Self-gravitating matter in 3D: 14 fermions (11 up, 3 down)

In the 3D continuum, with ħ = G = m = 1, 14 fermions (11 up, 3 down) have H = Σ pᵢ²/2 − Σ 1/rᵢⱼ, with 91 pairs. Bound the lowest energy E at zero total momentum.

Final and intermediate bounds are rounded outwards (lower ones down, upper ones up). Gaps come from the printed bounds.

1. Pairs. Since Σ pᵢ² = Σ (pᵢ − pⱼ)²/14, H is 1/7 of a sum over pairs of −∇² − 7/r, whose lowest even and odd levels are −49/4 and −49/16. Ignoring the Pauli principle, E ≥ −13·(49/4) = −159.25.
The swaps of internal states sum to at least the total content (column − row) of the Young diagram with rows 11, 3, which is 55 + 0 = 55. So on average at least 73 pairs are odd in space, and E ≥ −(1/7)(18·(49/4) + 73·(49/16)) = −1015/16 ≥ −63.44.

2. Each particle as a nucleus. Following Lévy-Leblond, H = Σᵢ Σⱼ (pⱼ²/26 − 1/(2rᵢⱼ)) over j ≠ i. For each i the other 13 are independent fermions with levels −13/(8n²), where n = 1, 2, 3, … has 1, 4, 9, … orbitals.
For eleven choices of i they fill the shells as 2, 6, 5, and Σ 1/n² = 2 + 6/4 + 5/9 = 73/18.
For three choices of i they fill the shells as 2, 5, 6, and Σ 1/n² = 2 + 5/4 + 6/9 = 47/12.
So E ≥ −(13/8)·(11·(73/18) + 3·(47/12)) = −26377/288 ≥ −91.59.

3. A determinant. Fill the unit oscillator's orbitals, labelled by Cartesian quanta: (0,0,0) (1,0,0) (0,1,0) (0,0,1) (2,0,0) (1,1,0) (1,0,1) (0,2,0) (0,1,1) (0,0,2) (3,0,0) for spin up; (0,0,0) (1,0,0) (0,1,0) for spin down. The pair distribution follows from the form factors ⟨a|e^(ik·r)|b⟩, quoted without e^(−x/2), where x = k²/2. Each mode contributes the Laguerre polynomial Lₙ(y) on the diagonal, and the squared modulus (m!/n!)y^(n−m)[Lₘ^(n−m)(y)]² between m < n quanta, with y half the square of that component of k.
Averaged over directions, the square of the diagonal form factors' sum is 196 − 560x/3 + 68x² − 182x³/15 + 1126x⁴/945 − 16x⁵/231 + x⁶/468.
Exchange removes the sum of all squared moduli, 11 + 5.6x² − 44x³/35 + 47x⁴/126 − 5x⁵/231 + x⁶/468 (spin up) and 3 + 8x²/15 (spin down).
Halving the rest, Σ⟨e^(ik·rᵢⱼ)⟩ = (91 − 280x/3 + 464x²/15 − 571x³/105 + 221x⁴/540 − x⁵/42)e^(−x). By Fourier transformation, xʲe^(−x) adds to ⟨rˢ⟩ the Gaussian's value times (−s/2)(1 − s/2)…(j − 1 − s/2).
In Σ⟨1/rᵢⱼ⟩ the powers of x count as 1, 1/2, 3/4, 15/8, … times √(2/π), which gives (91 − 140/3 + 23.2 − 571/56 + 1547/576 − 45/64)·√(2/π) ≥ 47.330.
No particle can lose a quantum, so the centre of mass is in its ground state, and the relative motion has the oscillator energy 20 + 39/2 = 79/2, half of it kinetic.
The best dilation gives E ≤ −47.330²/79 ≤ −28.35. Jensen's inequality with Σ⟨rᵢⱼ²⟩ = 553 would have given only −91³/(553·79) ≤ −17.24.

Result: −63.44 ≤ E ≤ −28.35. Relative to the trial state's total binding, 28.35, the gaps are 462% (pairs), 124% (even and odd pairs) and 223% (Lévy-Leblond). As bosons in one Gaussian, the 14 would reach −(91·√(2/π))²/39 ≤ −135.17, so the Pauli principle costs at least 71.73.

Second case. With ħ = G = m = 1, 14 fermions (10 up, 4 down) have H = Σ pᵢ²/2 − Σ 1/rᵢⱼ, with 91 pairs.

1. Pairs. Since Σ pᵢ² = Σ (pᵢ − pⱼ)²/14, H is 1/7 of a sum over pairs of −∇² − 7/r, whose lowest even and odd levels are −49/4 and −49/16. Ignoring the Pauli principle, E ≥ −13·(49/4) = −159.25.
The swaps of internal states sum to at least the total content (column − row) of the Young diagram with rows 10, 4, which is 45 + 2 = 47. So on average at least 69 pairs are odd in space, and E ≥ −(1/7)(22·(49/4) + 69·(49/16)) = −1099/16 ≥ −68.69.

2. Each particle as a nucleus. Following Lévy-Leblond, H = Σᵢ Σⱼ (pⱼ²/26 − 1/(2rᵢⱼ)) over j ≠ i. For each i the other 13 are independent fermions with levels −13/(8n²), where n = 1, 2, 3, … has 1, 4, 9, … orbitals.
For ten choices of i they fill the shells as 2, 7, 4, and Σ 1/n² = 2 + 7/4 + 4/9 = 151/36.
For four choices of i they fill the shells as 2, 6, 5, and Σ 1/n² = 2 + 6/4 + 5/9 = 73/18.
So E ≥ −(13/8)·(10·(151/36) + 4·(73/18)) = −4537/48 ≥ −94.53.

3. A determinant. Fill the unit oscillator's orbitals, labelled by Cartesian quanta: (0,0,0) (1,0,0) (0,1,0) (0,0,1) (2,0,0) (1,1,0) (1,0,1) (0,2,0) (0,1,1) (0,0,2) for spin up; (0,0,0) (1,0,0) (0,1,0) (0,0,1) for spin down.
Averaged over directions, the square of the diagonal form factors' sum is 196 − 168x + 50x² − 6x³ + x⁴/4.
Exchange removes the sum of all squared moduli, 10 + 5x² − x³ + x⁴/4 (spin up) and 4 + x² (spin down).
Halving the rest, Σ⟨e^(ik·rᵢⱼ)⟩ = (91 − 84x + 22x² − 5x³/2)e^(−x).
In Σ⟨1/rᵢⱼ⟩ the powers of x count as 1, 1/2, 3/4, 15/8 times √(2/π), which gives (91 − 42 + 33/2 − 75/16)·√(2/π) ≥ 48.521.
No particle can lose a quantum, so the centre of mass is in its ground state, and the relative motion has the oscillator energy 18 + 39/2 = 75/2, half of it kinetic.
The best dilation gives E ≤ −48.521²/75 ≤ −31.39. Jensen's inequality with Σ⟨rᵢⱼ²⟩ = 525 would have given only −91³/(525·75) ≤ −19.13.

Result: −68.69 ≤ E ≤ −31.39. Relative to the trial state's total binding, 31.39, the gaps are 407% (pairs), 119% (even and odd pairs) and 201% (Lévy-Leblond). As bosons in one Gaussian, the 14 would reach −(91·√(2/π))²/39 ≤ −135.17, so the Pauli principle costs at least 66.48.

Third case. With ħ = G = m = 1, 14 fermions (9 up, 5 down) have H = Σ pᵢ²/2 − Σ 1/rᵢⱼ, with 91 pairs.

1. Pairs. Since Σ pᵢ² = Σ (pᵢ − pⱼ)²/14, H is 1/7 of a sum over pairs of −∇² − 7/r, whose lowest even and odd levels are −49/4 and −49/16. Ignoring the Pauli principle, E ≥ −13·(49/4) = −159.25.
The swaps of internal states sum to at least the total content (column − row) of the Young diagram with rows 9, 5, which is 36 + 5 = 41. So on average at least 66 pairs are odd in space, and E ≥ −(1/7)(25·(49/4) + 66·(49/16)) = −581/8 ≥ −72.63.

2. Each particle as a nucleus. Following Lévy-Leblond, H = Σᵢ Σⱼ (pⱼ²/26 − 1/(2rᵢⱼ)) over j ≠ i. For each i the other 13 are independent fermions with levels −13/(8n²), where n = 1, 2, 3, … has 1, 4, 9, … orbitals.
For nine choices of i they fill the shells as 2, 8, 3, and Σ 1/n² = 2 + 8/4 + 3/9 = 13/3.
For five choices of i they fill the shells as 2, 7, 4, and Σ 1/n² = 2 + 7/4 + 4/9 = 151/36.
So E ≥ −(13/8)·(9·(13/3) + 5·(151/36)) = −28067/288 ≥ −97.46.

3. A determinant. Fill the unit oscillator's orbitals, labelled by Cartesian quanta: (0,0,0) (1,0,0) (0,1,0) (0,0,1) (2,0,0) (1,1,0) (1,0,1) (0,2,0) (0,0,2) for spin up; (0,0,0) (1,0,0) (0,1,0) (0,0,1) (2,0,0) for spin down.
Averaged over directions, the square of the diagonal form factors' sum is 196 − 168x + 776x²/15 − 704x³/105 + 20x⁴/63.
Exchange removes the sum of all squared moduli, 9 + 59x²/15 − 5x³/7 + 27x⁴/140 (spin up) and 5 + 1.4x² − 3x³/35 + x⁴/36 (spin down).
Halving the rest, Σ⟨e^(ik·rᵢⱼ)⟩ = (91 − 84x + 23.2x² − 62x³/21 + 61x⁴/1260)e^(−x).
In Σ⟨1/rᵢⱼ⟩ the powers of x count as 1, 1/2, 3/4, 15/8, … times √(2/π), which gives (91 − 42 + 17.4 − 155/28 + 61/192)·√(2/π) ≥ 48.816.
No particle can lose a quantum, so the centre of mass is in its ground state, and the relative motion has the oscillator energy 18 + 39/2 = 75/2, half of it kinetic.
The best dilation gives E ≤ −48.816²/75 ≤ −31.77. Jensen's inequality with Σ⟨rᵢⱼ²⟩ = 525 would have given only −91³/(525·75) ≤ −19.13.

Result: −72.63 ≤ E ≤ −31.77. Relative to the trial state's total binding, 31.77, the gaps are 401% (pairs), 129% (even and odd pairs) and 207% (Lévy-Leblond). As bosons in one Gaussian, the 14 would reach −(91·√(2/π))²/39 ≤ −135.17, so the Pauli principle costs at least 62.54.